Ground-state phase diagram of the hard-core lattice gas on the close-packed bilayer

The infinite close-packed bilayer consists of the integer points (x, y, z) with z = 0 or 1 and x − y ≡ z mod 3, with metric R² = x² + xy + y² + 2z². Each site has an occupation n = 0 or 1, and H = Σ V nᵢnⱼ − Σ μ nᵢ, counting each pair once, with couplings labelled by symmetry class. No two particles may form a pair of class 1, 1′ or 2.

class | R² | example | pairs per site
1 | 3 | (0,0,0) to (1,1,0), Δz = 0 | 3
1′ | 3 | (0,0,0) to (1,0,1), Δz = ±1 | 3/2
2 | 6 | (0,0,0) to (0,2,1) | 3/2
3′ | 9 | (0,0,0) to (2,1,1), Δz = ±1 | 3
4 | 12 | (0,0,0) to (2,2,0) | 3

Bound the ground-state energy per site, E₀, for all real V₃′, V₄ and μ.

With spatial averages θ = ⟨n⟩ and P = ⟨nᵢnⱼ⟩, the energy per site is E = −μθ + 3V₃′P₃′ + 3V₄P₄. An inequality that holds in every state of a small cluster can be averaged over all the cluster's symmetry images. That makes it a linear constraint on these moments in any configuration, periodic or not. Below, a, b, c, … are the values on a cluster's sites, in order, and brackets give the classes of their pairs.

On the triangle a (0,0,0), b (−1,2,0), c (2,1,1) [ab excluded; ac, bc in class 3′], the integer N = a+b−c has ⟨N⟩ = θ and ⟨N²⟩ = 3θ − 4P₃′, so N(N−1) ≥ 0 gives L₁ = θ − 2P₃′ ≥ 0.
On the right triangle a (0,0,0), b (2,2,0), c (1,0,1) [ac excluded; bc in 3′; ab in 4], (a−b+c)(a−b+c−1) ≥ 0 gives L₂ = θ − P₃′ − P₄ ≥ 0.
On the tetrahedron a (1,−2,0), b (0,0,0), c (2,2,0), d (1,0,1) [ab, ad, bd excluded; cd in 3′; bc in 4; ac in a further class 7, with R² = 21], N = a+b−c+d has ⟨N⟩ = 2θ and ⟨N²⟩ = 4θ − 2P₃′ − 2P₄ − 2P₇, so N(N−1) ≥ 0 gives θ − P₃′ − P₄ − P₇ ≥ 0. On the tetrahedron a (2,−4,0), b (−3,0,0), c (1,1,0), d (0,−1,1) [ad, bd, cd in 3′; ab, ac, bc in 7], N = a+b+c−d has ⟨N⟩ = 2θ and ⟨N²⟩ = 4θ − 6P₃′ + 6P₇, so N(N−1) ≥ 0 gives θ − 3P₃′ + 3P₇ ≥ 0. Adding these two with weights 3 and 1 cancels P₇ and leaves L₃ = 4θ − 6P₃′ − 3P₄ ≥ 0.
On the regular octahedron a (0,0,0), b (1,1,0), c (−1,2,0), d (1,0,1), e (−1,1,1), f (0,2,1) [all pairs excluded], only one particle fits, so L₄ = 1 − 6θ ≥ 0.
On a (2,−1,0), b (0,0,0), c (1,1,0), d (−1,2,0), e (0,3,0), f (1,0,1), g (−1,1,1), k (2,1,1), l (0,2,1), add these lines, whose means follow the arrows:
  a + e − 2(b + c + d + f + g + k + l) → −12θ
  2(bk + dk) + ag + eg − (al + ef) → 4P₃′
  −4ae → −4P₄
  2gk − (ad + be) → 0, in a further class 3, with R² = 9
Over 21 allowed states the least sum is −2, so L₅ = 1 − 6θ + 2P₃′ − 2P₄ ≥ 0.
On a (1,−2,0), b (2,−1,0), c (0,0,0), d (3,0,0), e (1,1,0), f (−1,2,0), g (1,0,1), k (−1,1,1), l (0,2,1), add:
  2b − (a + c + d + e + f + g) → −4θ
  −3(bk + bl) → −6P₃′
  ad + af + df → 3P₄
  ae + cd − 2bf → 0, in class 3
Over 25 allowed states the least sum is −1, so L₆ = 1 − 4θ − 6P₃′ + 3P₄ ≥ 0.
On a (3,−3,0), b (1,−2,0), c (4,−2,0), d (−1,−1,0), e (2,−1,0), f (0,0,0), g (3,0,0), k (−2,1,0), l (1,1,0), m (−1,2,0), o (2,2,0), p (0,3,0), r (2,−2,1), s (0,−1,1), t (3,−1,1), u (1,0,1), v (−1,1,1), w (2,1,1), β (0,2,1), add:
  a + c + d + k + o + p − 2(b + g + m + u) − 3(r + s + t + v + w + β) − 4(e + f + l) → −32θ
  bt + bv + ev + eβ + ft + fw + gr + gβ + lr + ls + ms + mw − (as + au + cu + cw + dr + du + ku + kβ + ot + ou + pu + pv) → 0, in class 3′
  −4(ad + co + kp) → −12P₄
  rv + rw + st + sβ + tβ + vw − (af + cl + de + eo + fp + kl) → 0, in class 3
Over 336 allowed states the least sum is −6, so L₇ = 3 − 16θ − 6P₄ ≥ 0.
On a (3,−3,0), b (1,−2,0), c (4,−2,0), d (−1,−1,0), e (2,−1,0), f (0,0,0), g (3,0,0), k (−2,1,0), l (1,1,0), m (−1,2,0), o (2,2,0), p (0,3,0), r (1,4,0), s (1,−3,1), t (2,−2,1), u (0,−1,1), v (3,−1,1), w (1,0,1), β (4,0,1), γ (−1,1,1), ζ (2,1,1), η (0,2,1), κ (3,2,1), ξ (−2,3,1), π (1,3,1), ρ (−1,4,1), add:
  −2(c + k + β + ξ) − 4(o + p + t + u) − 6(b + g + m + v + γ + π) − 10(e + f + l + w + ζ + η) → −120θ
  2(bv + bγ + cζ + eβ + eγ + fv + fξ + gη + gπ + kη + mζ + mπ) + es + fs + rζ + rη − (aw + dw + lκ + lρ) → 24P₃′
  −(gr + mr + sv + sγ) − 2(ad + al + co + dl + ep + fo + kp + tβ + tη + uζ + uξ + wκ + wρ + κρ) → −32P₄
  2(aβ + cκ + dξ + kρ) − 2(gu + mt + oγ + pv) → 0, in a further class 5, with R² = 15
  ak + cd + βρ + κξ − (er + fr + sζ + sη) → 0, in class 7
Over 2,052 allowed states the least sum is −20, so L₈ = 5 − 30θ + 6P₃′ − 8P₄ ≥ 0.

These, with the obvious P₃′ ≥ 0 and P₄ ≥ 0, enclose a polytope with 8 vertices. As E is linear, its least value at a vertex bounds E₀ from below.

vertex | k with Lₖ = 0 | θ | P₃′ | P₄ | E
I | 1, 2, 3 | 0 | 0 | 0 | 0
II | 4, 5, 8 | 1/6 | 0 | 0 | −μ/6
III | 2, 5 | 1/8 | 0 | 1/8 | (3V₄ − μ)/8
IV | 1, 3, 4, 6, 7 | 1/6 | 1/12 | 1/18 | (3V₃′ + 2V₄ − 2μ)/12
V | 4, 6 | 1/6 | 1/18 | 0 | (V₃′ − μ)/6
VI | 1, 6 | 1/7 | 1/14 | 0 | (3V₃′ − 2μ)/14
VII | 4, 7, 8 | 1/6 | 2/27 | 1/18 | (4V₃′ + 3V₄ − 3μ)/18
VIII | 2, 3, 5, 7, 8 | 3/20 | 1/20 | 1/10 | (3V₃′ + 6V₄ − 3μ)/20

Periodic structures realize these:
I: the empty lattice.
II: particles only where 3x + z ≡ 1 mod 9 (6-site cell).
III: particles only at (1,0,1), with periods (2,2,0), (−2,4,0) (8-site cell).
IV: particles only where 4x − y ≡ 0, 7 mod 18 (12-site cell).
V: particles only where 3x + y − z ≡ 0 mod 6 (12-site cell).
VI: particles only where x − 2y ≡ 0 mod 7 (14-site cell).

No structure was found for VII or VIII, so the bounds do not meet everywhere. At μ = 0, V₃′ = −1, V₄ = −1, for example, VIII and IV give −9/20 ≤ E₀ ≤ −5/12, a gap of 8.0% of the range of the realized vertices' energies, −5/12 to 0. A structure found away from the vertices narrows this gap. A realized vertex is a ground state wherever no adjacent vertex (in brackets) is lower:
I: μ ≤ 0 (II), 3V₄ ≥ μ (III), 3V₃′ + 2V₄ ≥ 2μ (IV), 3V₃′ ≥ 2μ (VI), V₃′ + 2V₄ ≥ μ (VIII).
II: μ ≥ 0 (I), 9V₄ + μ ≥ 0 (III), V₃′ ≥ 0 (V), 4V₃′ + 3V₄ ≥ 0 (VII), 9V₃′ + 18V₄ + μ ≥ 0 (VIII).
III: μ ≥ 3V₄ (I), 9V₄ + μ ≤ 0 (II), 6V₃′ ≥ 3V₄ + μ (VIII).
IV: 2μ ≥ 3V₃′ + 2V₄ (I), V₃′ + 2V₄ ≤ 0 (V), 2μ ≥ 3V₃′ + 14V₄ (VI), V₃′ ≤ 0 (VII), 8V₄ + μ ≥ 6V₃′ (VIII).
V: V₃′ ≤ 0 (II), V₃′ + 2V₄ ≥ 0 (IV), 2V₃′ + μ ≥ 0 (VI).
VI: 2μ ≥ 3V₃′ (I), 3V₃′ + 14V₄ ≥ 2μ (IV), 2V₃′ + μ ≤ 0 (V).

The last table starts from the box in which each moment has its own range, and admits the Lₖ by cluster size. It counts the region's vertices and those that a structure realizes. The searches whose results were kept took 0.6 s, with candidate clusters and inequalities already listed.

inequalities | vertices | realized | relative volume
none | 8 | 1 | 2210
up to 3 sites | 5 | 1 | 277
up to 4 sites | 6 | 1 | 266
up to 6 sites | 6 | 3 | 1.23
up to 9 sites | 8 | 6 | 1.009
up to 19 sites | 8 | 6 | 1.006
up to 26 sites | 8 | 6 | 1.00